When does a star of 30 + 2 + 1 relativistic bosons with masses 1, 2 and 10 collapse?

In the 3D continuum, H = Σ √(pᵢ² + mᵢ²) − GΣ mᵢmⱼ/rᵢⱼ, with ħ = c = 1. The bosons are 30 of mass 1 (A), 2 of mass 2 (B) and 1 of mass 10 (C). Bound G*, the coupling beyond which H has no lower bound.

Final and intermediate bounds are rounded outwards (lower ones down, upper ones up), with each t rounded up. Gaps come from the printed bounds.

1. Sharing out the pairs. By Kato's inequality, √(p² + m²) ≥ |p| ≥ 2/(πr) about any point. Split each pair's attraction between its two ends, and call a particle's total its load. Then H ≥ 0 if G times every load is at most 2/π. In units of G, the strengths total 435 for AA, 4 for BB, 120 for AB, 300 for AC and 40 for BC.
Split evenly, each A carries (435 + 0.5·120 + 0.5·300)/30 = 21.5, B carries (4 + 0.5·120 + 0.5·40)/2 = 42 and C carries (0.5·300 + 0.5·40) = 170. So G* ≥ 2/(π·170) ≥ 0.00374.
If A takes 0.69 of AB, A takes all of AC and B takes 0.32 of BC, each A carries (435 + 0.69·120 + 300)/30 = 27.26, B carries (4 + 0.31·120 + 0.32·40)/2 = 27 and C carries (0.68·40) = 27.2. So G* ≥ 2/(π·27.26) ≥ 0.02335.

2. A collapsing state. √(p² + m²) ≤ |p| + m, and e^(−ar) has ⟨|p|⟩ = 8a/(3π). Clouds from e^(−ar) and e^(−br) have ⟨1/r₁₂⟩ = ab(a² + 3ab + b²)/(a + b)³, which is 5a/8 at a = b. Put A in e^(−λr), B in e^(−2λr) and C in e^(−3λr). The kinetic energy is at most the rest mass plus 296λ/(3π). The attraction is Gλ times 435·5·1/8 + 4·5·2/8 + 120·2·(1² + 3·2 + 2²)/3³ + 300·3·(1² + 3·3 + 3²)/4³ + 40·2·3·(2² + 3·2·3 + 3²)/5³ ≥ 701.36. If that wins, ⟨H⟩ → −∞ as λ grows, so G* ≤ 296/(3π·701.36) ≤ 0.04478.

Result: 0.02335 ≤ G* ≤ 0.04478. Relative to the upper bound, 0.04478, the gaps are 91.6% (even split) and 47.9% (tuned split).

Below collapse, use √(p² + m²) ≥ t|p| + m√(1 − t²) with t ≥ πG·load/2, so that t|p| cancels each load. From above, ⟨√(p² + m²)⟩ ≤ √(⟨p²⟩ + m²). At G = 0.01, t = 0.429, 0.425, 0.428 puts the lowest energy above 30·√(1 − 0.429²) + 4·√(1 − 0.425²) + 10·√(1 − 0.428²) ≥ 39.757. Step 2's state at λ = 0.21 puts it below 30·√(0.21² + 1²) + 2·√(0.42² + 2²) + √(0.63² + 10²) − 0.01·0.21·701.36 ≤ 43.289, against the rest mass 44.

Second case. The bosons are 30 of mass 1 (A), 2 of mass 3 (B) and 1 of mass 6 (C).

1. Sharing out the pairs. In units of G, the strengths total 435 for AA, 9 for BB, 180 for AB, 180 for AC and 36 for BC.
Split evenly, each A carries (435 + 0.5·180 + 0.5·180)/30 = 20.5, B carries (9 + 0.5·180 + 0.5·36)/2 = 58.5 and C carries (0.5·180 + 0.5·36) = 108. So G* ≥ 2/(π·108) ≥ 0.00589.
If A takes 0.83 of AB, A takes all of AC and B takes 0.29 of BC, each A carries (435 + 0.83·180 + 180)/30 = 25.48, B carries (9 + 0.17·180 + 0.29·36)/2 = 25.02 and C carries (0.71·36) = 25.56. So G* ≥ 2/(π·25.56) ≥ 0.02490.

2. A collapsing state. Put A in e^(−2λr), B in e^(−5λr) and C in e^(−6λr). The kinetic energy is at most the rest mass plus 608λ/(3π). The attraction is Gλ times 435·5·2/8 + 9·5·5/8 + 180·2·5·(2² + 3·2·5 + 5²)/7³ + 180·2·6·(2² + 3·2·6 + 6²)/8³ + 36·5·6·(5² + 3·5·6 + 6²)/11³ ≥ 1324.6. If that wins, ⟨H⟩ → −∞ as λ grows, so G* ≤ 608/(3π·1324.6) ≤ 0.04871.

Result: 0.02490 ≤ G* ≤ 0.04871. Relative to the upper bound, 0.04871, the gaps are 87.9% (even split) and 48.9% (tuned split).

At G = 0.01, t = 0.401, 0.394, 0.402 puts the lowest energy above 30·√(1 − 0.401²) + 6·√(1 − 0.394²) + 6·√(1 − 0.402²) ≥ 38.490. Step 2's state at λ = 0.094 puts it below 30·√(0.188² + 1²) + 2·√(0.47² + 3²) + √(0.564² + 6²) − 0.01·0.094·1324.6 ≤ 41.381, against the rest mass 42.

Third case. The bosons are 30 of mass 2 (A), 2 of mass 3 (B) and 1 of mass 4 (C).

1. Sharing out the pairs. In units of G, the strengths total 1740 for AA, 9 for BB, 360 for AB, 240 for AC and 24 for BC.
Split evenly, each A carries (1740 + 0.5·360 + 0.5·240)/30 = 68, B carries (9 + 0.5·360 + 0.5·24)/2 = 100.5 and C carries (0.5·240 + 0.5·24) = 132. So G* ≥ 2/(π·132) ≥ 0.00482.
If A takes 0.63 of AB, A takes 0.8 of AC and B takes none of BC, each A carries (1740 + 0.63·360 + 0.8·240)/30 = 71.96, B carries (9 + 0.37·360)/2 = 71.1 and C carries (0.2·240 + 24) = 72. So G* ≥ 2/(π·72) ≥ 0.00884.

2. A collapsing state. Put A in e^(−2λr), B in e^(−3λr) and C in e^(−3λr). The kinetic energy is at most the rest mass plus 552λ/(3π). The attraction is Gλ times 1740·5·2/8 + 9·5·3/8 + 360·2·3·(2² + 3·2·3 + 3²)/5³ + 240·2·3·(2² + 3·2·3 + 3²)/5³ + 24·5·3/8 ≥ 3129.6. If that wins, ⟨H⟩ → −∞ as λ grows, so G* ≤ 552/(3π·3129.6) ≤ 0.01872.

Result: 0.00884 ≤ G* ≤ 0.01872. Relative to the upper bound, 0.01872, the gaps are 74.3% (even split) and 52.8% (tuned split).

At G = 0.006, t = 0.679, 0.671, 0.679 puts the lowest energy above 60·√(1 − 0.679²) + 6·√(1 − 0.671²) + 4·√(1 − 0.679²) ≥ 51.43. Step 2's state at λ = 0.29 puts it below 30·√(0.58² + 2²) + 2·√(0.87² + 3²) + √(0.87² + 4²) − 0.006·0.29·3129.6 ≤ 67.37, against the rest mass 70.